Anticommutation bounds for Ising bonds with mixed axes in a field on a 14-site fragment of the body-centred cubic lattice

With Pauli matrices X, Y, Z on 14 sites, H is the sum of
−XᵢXⱼ on i–j = 1–3, 1–4, 2–3, 2–4, 3–5, 3–6, 3–8, 4–8, 4–9, 4–10, 5–11, 6–11, 8–11, 8–12, 9–12, 10–12, 11–13, 11–14, 12–13, 12–14
−2ZᵢZⱼ on i–j = 3–7, 4–7, 7–11, 7–12
−Zᵢ on every site
Bound its lowest eigenvalue E₀.

Bounds, including those on the stars' eigenvalues, are rounded outwards (lower ones down, upper ones up). Percentages come from the printed bounds.

The 38 terms alone give E₀ ≥ −34×1 − 4×2 = −42. If strings P anticommute in pairs, (Σ cP)² = Σ c². Split H into such groups, and add up their minima:
  −X₁X₃ − Z₁ ≥ −√2
  −X₁X₄ − 2Z₄Z₇ ≥ −√5
  −X₂X₃ − Z₂ ≥ −√2
  −X₃X₅ − Z₃ ≥ −√2
  −X₃X₆ − Z₆ ≥ −√2
  −X₃X₈ − 2Z₃Z₇ ≥ −√5
  −X₄X₉ − Z₄ ≥ −√2
  −X₄X₁₀ − Z₁₀ ≥ −√2
  −X₅X₁₁ − Z₅ ≥ −√2
  −X₆X₁₁ − 2Z₇Z₁₁ ≥ −√5
  −X₈X₁₁ − Z₈ ≥ −√2
  −X₈X₁₂ − Z₁₂ ≥ −√2
  −X₉X₁₂ − Z₉ ≥ −√2
  −X₁₀X₁₂ − 2Z₇Z₁₂ ≥ −√5
  −X₁₁X₁₃ − Z₁₃ ≥ −√2
  −X₁₁X₁₄ − Z₁₁ ≥ −√2
  −X₁₂X₁₄ − Z₁₄ ≥ −√2
  the 4 terms left, one by one, ≥ −4
So E₀ ≥ −13×√2 − 4×√5 − 4×1 ≥ −31.330.

Halving some terms between two groups does better:
  −X₁X₃ − Z₁ ≥ −√2
  −X₁X₄ − Z₄ ≥ −√2
  −X₂X₃ − Z₃ ≥ −√2
  −X₂X₄ − Z₂ ≥ −√2
  −X₃X₅ − Z₅ ≥ −√2
  −X₃X₆ − Z₆ ≥ −√2
  −X₃X₈ − 2Z₃Z₇ ≥ −√5
  −X₄X₈ − Z₄Z₇ ≥ −√2
  −X₄X₉ − Z₉ ≥ −√2
  −X₄X₁₀ − Z₄Z₇ ≥ −√2
  −X₅X₁₁ − Z₇Z₁₁ ≥ −√2
  −X₆X₁₁ − Z₇Z₁₁ ≥ −√2
  −X₈X₁₁ − Z₁₁ ≥ −√2
  −X₈X₁₂ − Z₈ ≥ −√2
  −X₉X₁₂ − Z₇Z₁₂ ≥ −√2
  −X₁₀X₁₂ − Z₁₀ ≥ −√2
  −X₁₁X₁₃ − Z₁₃ ≥ −√2
  −X₁₁X₁₄ − Z₁₄ ≥ −√2
  −X₁₂X₁₃ − Z₁₂ ≥ −√2
  −X₁₂X₁₄ − Z₇Z₁₂ ≥ −√2
  −Z₇ ≥ −1
So E₀ ≥ −19×√2 − √5 − 1 ≥ −30.107.

Or split H into stars, each with the field on a site and half of each of its bonds. Their lowest eigenvalues are at least −1.415 for {1,2,5,6,9,10,13,14}, −3.202 for {3,4,11,12}, −5 for {7} and −2.237 for {8}, so E₀ ≥ −31.365.

From above, take a stabilizer state with Z₁ = Z₂ = Z₃ = Z₄ = Z₅ = Z₆ = Z₇ = Z₈ = Z₉ = Z₁₀ = Z₁₁ = Z₁₂ = Z₁₃ = Z₁₄ = +1. Then Z₃Z₇ = Z₃·Z₇ = +1, Z₄Z₇ = Z₄·Z₇ = +1, Z₇Z₁₁ = Z₇·Z₁₁ = +1 and Z₇Z₁₂ = Z₇·Z₁₂ = +1. The other 20 terms average 0, as each anticommutes with one of these (X₁X₃ with Z₁, X₁X₄ with Z₁, X₂X₃ with Z₂, X₂X₄ with Z₂, X₃X₅ with Z₃, X₃X₆ with Z₃, X₃X₈ with Z₃, X₄X₈ with Z₄, …). So E₀ ≤ −4×2 − 14×1 = −22.

A Lanczos vector on 16,384 states certifies E₀ ≤ −26.83478. Relative to that upper bound, the groups are 12% off, the stars 17% and the stabilizer state 18%. A moment bound minimizes ⟨H⟩ requiring only ⟨O†O⟩ ≥ 0, for O in the span of 1 and:
  the 42 single Paulis (34 moments after symmetry): E₀ ≥ −31.080, 16% off
  the 38 terms, knowing only which anticommute (Lovász): E₀ ≥ −30.001, 12% off
  the terms, with their true products (55 moments): E₀ ≥ −30.001, 12% off
  + all strings on a site or bond (280 moments, 0.8 s): E₀ ≥ −26.922, 0.33% off
  + products of touching terms (427 moments, 2 s): E₀ ≥ −26.910, 0.28% off
  + products of any two terms (1601 moments, 190 s): E₀ ≥ −26.850, 0.057% off

Uncertified means of each type of term:
term | Lovász | last relaxation | a ground state
XX | 0.690 | 0.688 | 0.690
ZZ | 0.724 | 0.598 | 0.595
Z | 0.744 | 0.593 | 0.590